Ising diamond chain, with J₁, J₂, J₃, J₄, J₅ and h

Each cell of an infinite diamond chain has spins a, b and c, each ±1. A prime marks a spin of the previous cell. The energy is the sum over cells of w = J₁bc + J₂(ab + ac′) + J₃(ac + ab′) + J₄aa′ + J₅aa′b′c′ − h(a + b + c). Bound the least energy per cell, E₀, over all sequences, for (J₁, J₂, J₃, J₄, J₅, h) = (4, −4, 4, 1, −2, 6), (−2, 1, 2, −2, 2, 5) and (1, 2, 1, −2, −2, 6).

A sequence is a walk v → v′ on 8 states, the last cell, and w(x) is the cost of appending x. For any function u, u(v′) − u(v) telescopes, so E₀ ≥ min [w + u(v′) − u(v)] over all steps. Any cycle's mean cost is an upper bound, and the best u reaches the minimum mean cycle.

For (4, −4, 4, 1, −2, 6), no step is cheaper than appending ++− to −−+, so E₀ ≥ −4 − 8 − 8 − 1 − 2 − 6 = −29. Howard's policy iteration chooses one step p from each state, at first the cheapest. It keeps the best cycle, reroutes the states that miss it, and solves u(v) = w − (cycle mean) + u(v′) along p. The next round takes the steps of least w + u(v′). The table gives each round's p, after rerouting, and its u.

v | w(+++) | w(++−) | w(+−+) | w(+−−) | w(−++) | w(−+−) | w(−−+) | w(−−−) | p₁ | u₁ | p₂ | u₂
+++ | −15 | −19 | −3 | 9 | −1 | 11 | −5 | 23 | ++− | 4 | ++− | 4
++− | −3 | −7 | 9 | 21 | −13 | −1 | −17 | 11 | −−+ | 0 | −−+ | 0
+−+ | −19 | −23 | −7 | 5 | 3 | 15 | −1 | 27 | ++− | 0 | ++− | 0
+−− | −15 | −19 | −3 | 9 | −1 | 11 | −5 | 23 | ++− | 4 | ++− | 4
−++ | −13 | −17 | −1 | 11 | −3 | 9 | −7 | 21 | ++− | 6 | ++− | 6
−+− | −9 | −13 | 3 | 15 | −7 | 5 | −11 | 17 | ++− | 10 | −−+ | 6
−−+ | −25 | −29 | −13 | −1 | 9 | 21 | 5 | 33 | ++− | −6 | ++− | −6
−−− | −13 | −17 | −1 | 11 | −3 | 9 | −7 | 21 | ++− | 6 | ++− | 6

Gaps are relative to the full range of the energy per cell, from the minimum to the maximum mean cycle, 44.
Round 1: repeating (−−+ ++−) gives E₀ ≤ −23. The worst step, −+− → −−+, gives E₀ ≥ −11 − 6 − 10 = −27, a gap of 9.1%.
Round 2: repeating (−−+ ++−) gives E₀ ≤ −23. Take u = u₂. Then no excess Δ = w + u(v′) − u(v) + 23 is negative:

v | u | Δ(+++) | Δ(++−) | Δ(+−+) | Δ(+−−) | Δ(−++) | Δ(−+−) | Δ(−−+) | Δ(−−−)
+++ | 4 | 8 | 0 | 16 | 32 | 24 | 36 | 8 | 48
++− | 0 | 24 | 16 | 32 | 48 | 16 | 28 | 0 | 40
+−+ | 0 | 8 | 0 | 16 | 32 | 32 | 44 | 16 | 56
+−− | 4 | 8 | 0 | 16 | 32 | 24 | 36 | 8 | 48
−++ | 6 | 8 | 0 | 16 | 32 | 20 | 32 | 4 | 44
−+− | 6 | 12 | 4 | 20 | 36 | 16 | 28 | 0 | 40
−−+ | −6 | 8 | 0 | 16 | 32 | 44 | 56 | 28 | 68
−−− | 6 | 8 | 0 | 16 | 32 | 20 | 32 | 4 | 44

Δ vanishes along −−+ → ++− → −−+, which repeats (++− −−+), so E₀ = 2J₂ + J₅ − J₁ − 2J₃ − J₄ = −23. No other cycle ties. A cheapest fault, …(++− −−+) +++ ++− −−+ (++− −−+)…, pays 8 on −−+ → +++. Now vary h ≥ 0 alone. As E₀ is concave, certificates at the crossings and limits (not shown) prove the whole table.

a ground state | E₀ | range
(++− −−+) | −23 | 0 ≤ h ≤ 26/3
(+++) | 3 − 3h | h ≥ 26/3

For (−2, 1, 2, −2, 2, 5), no step is cheaper than appending +++ to +−+, so E₀ ≥ −2 + 2 − 2 − 2 − 15 = −19.

v | w(+++) | w(++−) | w(+−+) | w(+−−) | w(−++) | w(−+−) | w(−−+) | w(−−−) | p₁ | u₁
+++ | −11 | −1 | 1 | 3 | −13 | 5 | 3 | 13 | −++ | 0
++− | −17 | −7 | −5 | −3 | −7 | 11 | 9 | 19 | +++ | −4
+−+ | −19 | −9 | −7 | −5 | −5 | 13 | 11 | 21 | +++ | −6
+−− | −17 | −7 | −5 | −3 | −7 | 11 | 9 | 19 | +++ | −4
−++ | −11 | −1 | 1 | 3 | −13 | 5 | 3 | 13 | −++ | 0
−+− | −9 | 1 | 3 | 5 | −15 | 3 | 1 | 11 | −++ | −2
−−+ | −11 | −1 | 1 | 3 | −13 | 5 | 3 | 13 | −++ | 0
−−− | −17 | −7 | −5 | −3 | −7 | 11 | 9 | 19 | +++ | −4

Round 1: repeating (−++) gives E₀ ≤ −13. Take u = u₁. Then no excess Δ = w + u(v′) − u(v) + 13 is negative:

v | u | Δ(+++) | Δ(++−) | Δ(+−+) | Δ(+−−) | Δ(−++) | Δ(−+−) | Δ(−−+) | Δ(−−−)
+++ | 0 | 2 | 8 | 8 | 12 | 0 | 16 | 16 | 22
++− | −4 | 0 | 6 | 6 | 10 | 10 | 26 | 26 | 32
+−+ | −6 | 0 | 6 | 6 | 10 | 14 | 30 | 30 | 36
+−− | −4 | 0 | 6 | 6 | 10 | 10 | 26 | 26 | 32
−++ | 0 | 2 | 8 | 8 | 12 | 0 | 16 | 16 | 22
−+− | −2 | 6 | 12 | 12 | 16 | 0 | 16 | 16 | 22
−−+ | 0 | 2 | 8 | 8 | 12 | 0 | 16 | 16 | 22
−−− | −4 | 0 | 6 | 6 | 10 | 10 | 26 | 26 | 32

Δ vanishes along −++ → −++, which repeats (−++), so E₀ = J₁ − 2J₂ − 2J₃ + J₄ + J₅ − h = −13. No other cycle ties. A cheapest fault, …(−++) +++ −++ (−++)…, pays 2 on −++ → +++. Now vary h ≥ 0 alone.

a ground state | E₀ | range
(−++) | −8 − h | 0 ≤ h ≤ 6
(+++) | 4 − 3h | h ≥ 6

For (1, 2, 1, −2, −2, 6), no step is cheaper than appending +++ to +−−, so E₀ ≥ 1 − 2 − 2 − 18 = −21.

v | w(+++) | w(++−) | w(+−+) | w(+−−) | w(−++) | w(−+−) | w(−−+) | w(−−−) | p₁ | u₁
+++ | −15 | −7 | −9 | 3 | −7 | 5 | 7 | 23 | +++ | 0
++− | −15 | −7 | −9 | 3 | −7 | 5 | 7 | 23 | +++ | 0
+−+ | −13 | −5 | −7 | 5 | −9 | 3 | 5 | 21 | +++ | 2
+−− | −21 | −13 | −15 | −3 | −1 | 11 | 13 | 29 | +++ | −6
−++ | −7 | 1 | −1 | 11 | −15 | −3 | −1 | 15 | +++ | 8
−+− | −15 | −7 | −9 | 3 | −7 | 5 | 7 | 23 | +++ | 0
−−+ | −13 | −5 | −7 | 5 | −9 | 3 | 5 | 21 | +++ | 2
−−− | −13 | −5 | −7 | 5 | −9 | 3 | 5 | 21 | +++ | 2

Round 1: repeating (+++) gives E₀ ≤ −15. Take u = u₁. Then no excess Δ = w + u(v′) − u(v) + 15 is negative:

v | u | Δ(+++) | Δ(++−) | Δ(+−+) | Δ(+−−) | Δ(−++) | Δ(−+−) | Δ(−−+) | Δ(−−−)
+++ | 0 | 0 | 8 | 8 | 12 | 16 | 20 | 24 | 40
++− | 0 | 0 | 8 | 8 | 12 | 16 | 20 | 24 | 40
+−+ | 2 | 0 | 8 | 8 | 12 | 12 | 16 | 20 | 36
+−− | −6 | 0 | 8 | 8 | 12 | 28 | 32 | 36 | 52
−++ | 8 | 0 | 8 | 8 | 12 | 0 | 4 | 8 | 24
−+− | 0 | 0 | 8 | 8 | 12 | 16 | 20 | 24 | 40
−−+ | 2 | 0 | 8 | 8 | 12 | 12 | 16 | 20 | 36
−−− | 2 | 0 | 8 | 8 | 12 | 12 | 16 | 20 | 36

Δ vanishes along +++ → +++, which repeats (+++), so E₀ = J₁ + 2J₂ + 2J₃ + J₄ + J₅ − 3h = −15. The only other such cycle, (−++), shares no state with it, so there is no residual entropy. Now vary h ≥ 0 alone.

a ground state | E₀ | range
(−++) | −9 − h | 0 ≤ h ≤ 6
(+++) | 3 − 3h | h ≥ 6